Rotational levels of ³²S⁷⁹Br⁺ up to J = 80

For the ³Σ⁻ state of ³²S⁷⁹Br⁺, with electron spin ignored, let ρ = r/(2.048 Å) > 0 be the scaled bond length and z = 1 − 1/ρ. At rotational quantum number J, in cm⁻¹,

H_J = 0.1766(−d²/dρ² + J(J + 1)/ρ²) + V, V = 409700z² − 559000z³ − 492000z⁴ − 1255000z⁵ + 29000000z⁶.

The constant B = 0.1766 belongs to the reduced mass 22.754 u. V was fitted to CCSD(T)/def2-TZVPP energies from 1.86 to 2.33 Å (rms error 2 cm⁻¹ about its unrounded minimum) and made to keep a single well outside that range; the rounded numbers define H_J.

Bound the lowest eigenvalue E(J) for J ≤ 80, and the rotational constant B₀ = 0.1766⟨1/ρ²⟩ of the J = 0 state. All claims are about this model, not about experiment.

Bounds, including the coefficients of linear ones, the range of B₀'s percentage change and any figure marked "at least", are rounded outwards (lower ones down, upper ones up). Gaps and percentages come from the printed numbers.

By Sturm's theorem V ≥ 314500z² for all z < 1. The right side is Kratzer's potential, 314500/ρ² − 629000/ρ + 314500. Its 1/ρ² term joins the centrifugal one, leaving a Coulomb problem at any J. With g = 314500/0.1766 = 1780860.70 and n = ½ + √(g + (J + ½)²),

E(J) ≥ 314500·(1 − g/n²).

At J = 0, n = 1334.989023 and E ≥ 235.5; at J = 80, n = 1337.414714 and E ≥ 1374.5. The curve 314000z², also under V and with its own g = 1778029.45, gives a lower bound β on the next level when n is raised by 1.

Trial functions ρ^p exp(−bρ) have rational moments. For J = 0 take p = 1522 and b = 1520, so that (3044 − k)⟨zᵏ⁺¹⟩ = (4 − 2k)⟨zᵏ⟩ + k⟨zᵏ⁻¹⟩ and ⟨z⟩ = 0.00131, ⟨z²⟩ = 0.000329487, ⟨z³⟩ = 8.64×10⁻⁷, ⟨z⁴⟩ = 3.24×10⁻⁷, ⟨z⁵⟩ = 7.10×10⁻¹⁰ and ⟨z⁶⟩ = 5.32×10⁻¹⁰. The kinetic energy is 0.1766·1520²/3043 = 134.084 and ⟨V⟩ = 134.991 − 0.483 − 0.160 − 0.001 + 0.015. The sum ε, rounded up below, is an upper bound, and with the variance σ² Temple's lower bound is ε − σ²/(β − ε).

J | Kratzer's bound | p | b | ε | σ² | β | Temple's bound
0 | 235.5 | 1522 | 1520 | 268.45 | 67.4 | 705.3 | 268.29
20 | 309.6 | 1522.3 | 1520 | 342.44 | 67.3 | 779.2 | 342.27
40 | 524.6 | 1519.1 | 1516 | 557.19 | 67.8 | 993.6 | 557.03
60 | 879.8 | 1516.4 | 1512 | 912.27 | 68.3 | 1348.1 | 912.11
80 | 1374.5 | 1514.3 | 1508 | 1406.93 | 68.3 | 1841.6 | 1406.77

At J = 80 the gap between the bounds, relative to the rotational energy 1138, is 2.8% with Kratzer's curve (200 ms) and 0.014% with Temple's (80 ms, given β). Mixing in the powers ρ^(p−2) to ρ^(p+2) gives [1406.886509, 1406.886573], or 5.6×10⁻⁶% (3 ms, given β, p and b), and with ρ^(p−4) to ρ^(p+4) the gap is 8.8×10⁻⁸% (5 ms). Those nine functions give 268.404077 ≤ E(0) ≤ 268.404078, 342.389159 ≤ E(20) ≤ 342.389160, 557.145396 ≤ E(40) ≤ 557.145397, 912.225224 ≤ E(60) ≤ 912.225225 and 1406.886563 ≤ E(80) ≤ 1406.886564.

H_J is linear in λ = J(J + 1), so E is a minimum of linear functions and concave in λ. It lies above the chord from λ = 0 to 6480, and below the line given by the J = 0 trial function, whose ⟨1/ρ²⟩ is 3040²/(3044·3043). For all 81 values of J at once,

268.404 + 0.175691λ ≤ E(J) ≤ 268.45 + 0.176195λ.

At J = 40 (λ = 1640) this reads 556.53724 ≤ E ≤ 557.4098. The chord loses 0.61 there, against 33 for Kratzer's curve.

B₀ is the slope at λ = 0, so it lies between the slopes of the chords on either side. The operator is just as well defined for the unphysical λ = ±¼. Thirteen functions give E ≥ 268.3600304395 at λ = −¼, E ≤ 268.4040772012 at 0 and E ≥ 268.4481239531 at ¼, so 0.176187007 ≤ B₀ ≤ 0.176187047. Zero-point motion thus changes the rotational constant of ³²S⁷⁹Br⁺ by −0.2339% to −0.2338%. Dunham's first-order estimate, with ω = 2√(0.1766·409700) and a₁ = −559000/409700 − 2, is B + 3B²(1 + a₁)/ω = 0.17618879, too high by at least 1.7×10⁻⁶.

Concavity also makes the rigid rotor E(0) + B₀λ an upper bound. Its certified excess, beside the usual centrifugal estimate (0.1766²/409700)λ², is:

J | excess | estimate
20 | [0.013459, 0.013479] | 0.0134281
40 | [0.205371, 0.205440] | 0.204740
60 | [1.02329, 1.02345] | 1.01971
80 | [3.20931, 3.20958] | 3.1964

At J = 80 the estimate is too low by at least 0.012.

Gaps and ratios use the printed bounds unless stated. Intermediate decimals and uncertified values are each rounded from full precision.